Casimir bounds for Mn₉Cu₄ as a polyhedron of 2 triangles, 6 quadrilaterals and 2 hexagons

Sites 1, 4…11 are Mn²⁺ (s = 5/2); sites 2, 3, 12, 13 are Cu²⁺ (s = 1/2). H = Σ J Sᵢ·Sⱼ over 21 bonds (model values, cm⁻¹):
J = 30 on 1–2, 2–3, 2–11, 3–4, 3–11, 6–13, 9–12, 11–12, 11–13, 12–13
J = 4 on 1–8, 1–10, 4–5, 4–7, 5–6, 5–11, 6–7, 7–8, 8–9, 9–10, 10–11
Bound E₀, the lowest of its 1.6×10⁸ energies, by splitting H into solvable pieces.

Bounds, including those in the coupled state's steps, are rounded outwards (lower ones down, upper ones up). Gaps, the slack and its shares come from the printed numbers.

If H is a sum of pieces, E₀ is at least the sum of their lowest eigenvalues. S(A) sums the spins on the sites A, so S(A)² = Σ s(s+1) + 2Σ Sᵢ·Sⱼ. Two such spins of sizes a and b, coupled to c (written a ⊗ b → c), have S(A)·S(B) = [c(c+1) − a(a+1) − b(b+1)]/2. Images are under the 4 symmetries generated by (1 4)(2 3)(5 10)(6 9)(7 8)(12 13) and (1 9)(2 12)(3 13)(4 6).

Minimizing each bond, E₀ ≥ −8×30×(1/2)×(5/2 + 1) − 11×4×(5/2)×(5/2 + 1) − 2×30×(1/2)×(1/2 + 1) = −850. That would need S₅·S(4,6,11) = −3×8.75 = −26.25, below its minimum −21.25.

A star is a site with some of its neighbours. A linear program shares the couplings among stars:
  15 S₂·S(1,3,11) ≥ −15×(1/2)×(11/2 + 1) = −48.75; likewise S₃·S(2,4,11), S₁₂·S(9,11,13) and S₁₃·S(6,11,12)
  4 S₅·S(4,6,11) ≥ −4×(5/2)×(15/2 + 1) = −85; likewise S₁₀·S(1,9,11)
  2 S₇·S(4,6,8) ≥ −2×(5/2)×(15/2 + 1) = −42.5; likewise S₈·S(1,7,9)
  15 S₂·S(1,11) ≥ −15×(1/2)×(5 + 1) = −45; likewise S₃·S(4,11), S₁₂·S(9,11) and S₁₃·S(6,11)
  2 S₇·S(4,6) ≥ −2×(5/2)×(5 + 1) = −30; likewise S₈·S(1,9)
Pairs in several pieces get their full J: 2×15 = 30 on 1–2, 2–3, 2–11; 2×2 = 4 on 1–8, 7–8 (and pairs equivalent by symmetry). So E₀ ≥ −4×48.75 − 2×85 − 2×42.5 − 4×45 − 2×30 = −690. Triangles such as S(2,3,11)² gain nothing. Bicliques such as S(1,9)·S(8,10) gain nothing.

S(A)², S(B)² and S(A)·S(B) commute, so mixed pieces are solvable too, bonded or not:
  −(15/7) S(1,4)·S(2,3,11) + (9/28) S(1,4)² + (15/7) S(2,3,11)² is least at 5 ⊗ 5/2 → 15/2: −(15/7)×(25/2) + (9/28)×30 + (15/7)×(35/4) = 45/28 [2 images]
  −(9/28) S(1,8)·S(4,6,7) + (9/14) S(1,8)² + (1/56) S(4,6,7)² is least at 1 ⊗ 15/2 → 17/2: −(9/28)×(15/2) + (9/14)×2 + (1/56)×(255/4) = 3/224 [4 images]
  (165/7) S₂·S(1,3,11) + (15/14) S(1,3,11)² is least at 1/2 ⊗ 11/2 → 5: (165/7)×(−13/4) + (15/14)×(143/4) = −2145/56 [4 images]
  4 S₅·S(4,6,11) ≥ −4×(5/2)×(15/2 + 1) = −85; likewise S₁₀·S(1,9,11)
  (37/14) S₇·S(4,6,8) + (27/56) S(4,6,8)² is least at 5/2 ⊗ 13/2 → 4: (37/14)×(−75/4) + (27/56)×(195/4) = −5835/224 [2 images]
  (60/7) S₁·S₂ ≥ −(60/7)×(1/2)×(5/2 + 1) = −15; likewise S₃·S₄, S₆·S₁₃ and S₉·S₁₂
  (9/14) S₁·S₆ ≥ −(9/14)×(5/2)×(5/2 + 1) = −45/8; likewise S₄·S₉
  −(29/28) S₁·S₉ ≥ −(29/28)×(5/2)×(5/2) = −725/112; likewise S₄·S₆
  −(150/7) S₂·S₃ ≥ −(150/7)×(1/2)×(1/2) = −75/14; likewise S₁₂·S₁₃
Pairs in several pieces get their full J: 165/7 + 60/7 − 15/7 = 30 on 1–2; 15/7 − 15/7 = 0 on 1–3, 1–11; 9/14 − 2×9/28 = 0 on 1–4, 1–6; 27/28 − 3×9/28 = 0 on 1–7; 37/14 + 9/7 + 2×1/28 = 4 on 1–8; 27/28 + 2×1/28 − 29/28 = 0 on 1–9; 2×165/7 + 30/7 − 150/7 = 30 on 2–3; 165/7 + 30/7 + 15/7 = 30 on 2–11; 2×37/14 − 4×9/28 = 4 on 7–8 (and pairs equivalent by symmetry). Subtract the squares' s(s+1) terms, (627/28)×(35/4) + (90/7)×(3/4) = 23025/112. So E₀ ≥ 2×45/28 + 4×3/224 − 4×2145/56 − 2×85 − 2×5835/224 − 4×15 − 2×45/8 − 2×725/112 − 2×75/14 − 23025/112 = −18831/28.

Any state's mean energy bounds E₀ from above. A collinear state with 2, 3, 5, 7, 8, 10, 12, 13 down frustrates 2–3, 7–8, 12–13 and gives −8×37.5 − 10×25 + 2×7.5 + 25 = −510. In a coupled state Sᵢ acts as gᵢS(A) (projection theorem), with g = 1 at first. Joining A to B adds the energy K times the product S(A)·S(B), where K = Σ J gᵢgⱼ over the bonds between them:
  Align S(2,8,10) to 11/2: g = 1/11 for s = 1/2 and 5/11 for s = 5/2.
  Align S(5,7,13) to 11/2: g = 1/11 for s = 1/2 and 5/11 for s = 5/2.
  S₁ with S(2,8,10), 5/2 ⊗ 11/2 → 3: product (12 − 8.75 − 35.75)/2 = −16.25, K = 30×(1/11) + 2×4×(5/11) = 70/11, energy −2275/22; g scales by (8.75 − 16.25)/12 = −5/8 and 13/8.
  S(1,2,8,10) with S₁₂, 3 ⊗ 1/2 → 7/2: product (15.75 − 12 − 0.75)/2 = 1.5, K = 0, energy 0; g scales by (12 + 1.5)/15.75 = 6/7 and 1/7.
  S(1,2,8,10,12) with S₉, 7/2 ⊗ 5/2 → 1: product (2 − 15.75 − 8.75)/2 = −11.25, K = 2×4×(195/308) + 30×(1/7) = 720/77, energy −8100/77; g scales by (15.75 − 11.25)/2 = 9/4 and −5/4.
  S(1,2,8,9,10,12) with S₁₁, 1 ⊗ 5/2 → 3/2: product (3.75 − 2 − 8.75)/2 = −3.5, K = 30×(351/1232) + 4×(1755/1232) + 30×(9/28) = 14715/616, energy < −83.607; g scales by (2 − 3.5)/3.75 = −2/5 and 7/5.
  S(1,2,8…12) with S₄, 3/2 ⊗ 5/2 → 4: product (20 − 3.75 − 8.75)/2 = 3.75, K = 0, energy 0; g scales by (3.75 + 3.75)/20 = 3/8 and 5/8.
  S(1,2,4,8…12) with S₃, 4 ⊗ 1/2 → 7/2: product (15.75 − 20 − 0.75)/2 = −2.5, K = 30×(−1053/24640) + 30×(5/8) + 30×(21/40) > 33.2179, energy < −83.044; g scales by (20 − 2.5)/15.75 = 10/9 and −1/9.
  S(1,2,3,4,8…12) with S₆, 7/2 ⊗ 5/2 → 6: product (42 − 15.75 − 8.75)/2 = 8.75, K = 0, energy 0; g scales by (15.75 + 8.75)/42 = 7/12 and 5/12.
  S(1,2,3,4,6,8…12) with S(5,7,13), 6 ⊗ 11/2 → 1/2: product (0.75 − 42 − 35.75)/2 = −38.5, K > 5.33426, energy < −205.369.
So E₀ ≤ −2275/22 − 8100/77 − 83.607 − 83.044 − 205.369 < −580.62, with S = 1/2.

method | certified E₀ | relative gap to −611.45
21 bonds | ≥ −850.00 | 39%
+ 105 stars | ≥ −690.00 | 13%
+ 2 triangles | ≥ −690.00 | 13%
+ 6 bicliques | ≥ −690.00 | 13%
24 pieces as above | ≥ −672.54 | 10%
best mixed pieces found on pairs, ≤ 6 connected sites, stars or bicliques (0.2 s) | ≥ −639.75 | 4.6%
SDP, ⟨O†O⟩ ≥ 0 for O linear in the spins (26 moments, <0.1 s) | ≥ −900.06 | 47%
SDP, O quadratic (781 moments, 1 s) | ≥ −615.20 | 0.61%
collinear | ≤ −510.00 | 17%
coupled | ≤ −580.62 | 5.0%
matrix-product state (80 multiplets kept, S = 3/2, 2 s) | ≤ −611.45 | 0

Uncertified ⟨Sᵢ·Sⱼ⟩, averaged over images, in the matrix-product state (coupled state in brackets): −1.51 (−1.53) on 1–2, −6.68 (−7.22) on 1–8, −6.94 (−7.22) on 1–10, 0.16 (0.11) on 2–3, −1.35 (−1.16) on 2–11, −6.25 (−5.47) on 5–11, −2.46 (2.42) on 7–8. The last split's slack, −611.45 + 672.54 = 61.09, divides among its pieces by how far their means in that state (from unrounded correlations) exceed their minima:
piece | mean | minimum | share with images
(9/14) S₁·S₆ | 1.6 | −5.625 | 24%
−(9/28) S(1,8)·S(4,6,7) + (9/14) S(1,8)² + (1/56) S(4,6,7)² | 2.4 | 3/224 | 16%
4 S₅·S(4,6,11) | −80.5 | −85 | 15%
−(15/7) S(1,4)·S(2,3,11) + (9/28) S(1,4)² + (15/7) S(2,3,11)² | 5.8 | 45/28 | 14%
(60/7) S₁·S₂ | −12.95 | −15 | 13%
(37/14) S₇·S(4,6,8) + (27/56) S(4,6,8)² | −24.0 | −5835/224 | 7%
−(150/7) S₂·S₃ | −3.4 | −75/14 | 6%
(165/7) S₂·S(1,3,11) + (15/14) S(1,3,11)² | −37.54 | −2145/56 | 5%
−(29/28) S₁·S₉ | −6.26 | −725/112 | 1%
Rounding makes the shares total 101%.